Certifying the spin gap of a star with 4 arms in the Hubbard model

The five sites have one orbital each, and the four bonds are 1–2, 1–3, 1–4 and 1–5. The Hamiltonian is H = −t Σ hᵢⱼ + U Σ nᵢ↑nᵢ↓, where hᵢⱼ = Σσ (c†ᵢσ cⱼσ + h.c.) hops along a bond. Here t = 1 and U = 4, so energies are in units of t.

For three electrons in this finite lattice model, E(S) is the lowest energy with total spin S. Which spin lies lowest, and by how much?

Bounds are rounded outwards (lower ones down, upper ones up, after a tiny safety margin that can shift even round values). Gaps and percentages come from the rounded numbers.

The one-electron levels are ±2 and 0 (three times), so three free electrons leave an open shell, with one in the three orbitals at 0. That level is spanned by |2⟩ − |3⟩, |2⟩ − |4⟩ and |2⟩ − |5⟩.

S | multiplets | free electrons | E(S) ≤ (numerical eigenvector)
1/2 | 40 | −4.00 | −3.011
3/2 | 10 | −2.00 | −1.999

The trial states suggest Δ = E(3/2) − E(1/2) ≈ 1.012, but a positive lower bound on Δ needs a lower bound on E(3/2) above −3.011. We minimize ⟨H⟩ over moments for which ⟨A†B⟩ is a positive semidefinite matrix, and verify the dual solution in interval arithmetic. The sector enters as ⟨A†Z⟩ = 0 for Z = Σnᵢ − 3 and the total Sᶻ − S and S⁺, which annihilate a multiplet's top state. Operators that lead to an impossible sector are set to annihilate the state. Moments are averaged over the 24 permutations of the sites that preserve H. Rung 0 draws A and B from 1, cᵢσ, nᵢ, nᵢ↑nᵢ↓, cᵢ↑cᵢ↓ and the spins Sᵢ, and each later rung adds a family, all together with adjoints, spin-rotated images and i ↔ j.

rung | added | moments | seconds | E(1/2) ≥ | E(3/2) ≥ | Δ ≥ | Δ ≤
0 | – | 29 and 29 | 0.06 | −4.001 | −2.001 | 1.010 | 2.002
1 | nᵢ↓cᵢ↑ on the 5 sites | 39 and 39 | 0.07 | −3.125 | −2.001 | 1.010 | 1.126
2 | Sᶻᵢcⱼ↑ + S⁻ᵢcⱼ↓ on the 4 bonds | 54 and 54 | 0.1 | −3.036 | −2.001 | 1.010 | 1.037
3 | Sᶻᵢcₖ↑ + S⁻ᵢcₖ↓ on the 6 pairs i, k two bonds apart | 76 and 76 | 0.1 | −3.026 | −2.001 | 1.010 | 1.027
4 | c†ᵢσ cⱼσ′ and cᵢσ cⱼσ′ on the 4 bonds | 85 and 85 | 0.2 | −3.019 | −2.001 | 1.010 | 1.020

Rung 0 is the first to prove Δ > 0, and the last bracket is 0.99% as wide as the expected gap. So the ground state is a doublet, and these bounds put every other spin at least 1.010 higher. Here the sectors are small enough for verified Cholesky factorizations of H − E. With the numerical eigenvectors they give −3.0114 ≤ E(1/2) ≤ −3.0113 and −2.0001 ≤ E(3/2) ≤ −1.9999, so 1.0112 ≤ Δ ≤ 1.0115. The differences of each rung's two lower bounds, 1.124, 1.035, 1.025 and 1.018 from rung 1 on, are only estimates. At rung 4, a rotation-invariant mixture with only ⟨S²⟩ ≥ 15/4 has 42 moments and gives E(3/2) ≥ −2.076, a loss of 0.075. Keeping Sᶻ = 3/2 but dropping the condition on S⁺ gives −2.001, with no loss at these digits.

Some uncertified moments at rung 4, beside the symmetry-averaged trial states', are:

moment | S = 1/2, optimum | S = 1/2, trial | S = 3/2, optimum | S = 3/2, trial
⟨Sᶻ₁⟩ | 0.001 | −0.001 | 0.250 | 0.250
⟨Sᶻ₂⟩ | 0.125 | 0.125 | 0.312 | 0.312
⟨h₁₂⟩ | 0.878 | 0.877 | 0.500 | 0.500
electrons per orbital at −2.000 | 1.810 | 1.806 | 1.000 | 1.000
electrons per orbital at 0.000 | 0.379 | 0.381 | 0.667 | 0.667
electrons per orbital at 2.000 | 0.053 | 0.052 | 0.000 | 0.000

For other values of U the first rungs give these lower bounds on Δ.

U | E(1/2) ≤ | E(3/2) ≤ | difference | rung 1 | rung 2 | rung 3 | rung 4
−8 | −10.376 | −1.999 | 8.377 | 8.375 | 8.375 | 8.375 | 8.375
−2 | −5.139 | −1.999 | 3.140 | 3.138 | 3.138 | 3.138 | 3.138
1 | −3.623 | −1.999 | 1.624 | 1.622 | 1.622 | 1.622 | 1.622
2 | −3.351 | −1.999 | 1.352 | 1.350 | 1.350 | 1.350 | 1.350
8 | −2.700 | −1.999 | 0.701 | 0.699 | 0.699 | 0.699 | 0.699
16 | −2.488 | −1.999 | 0.489 | 0.487 | 0.487 | 0.487 | 0.487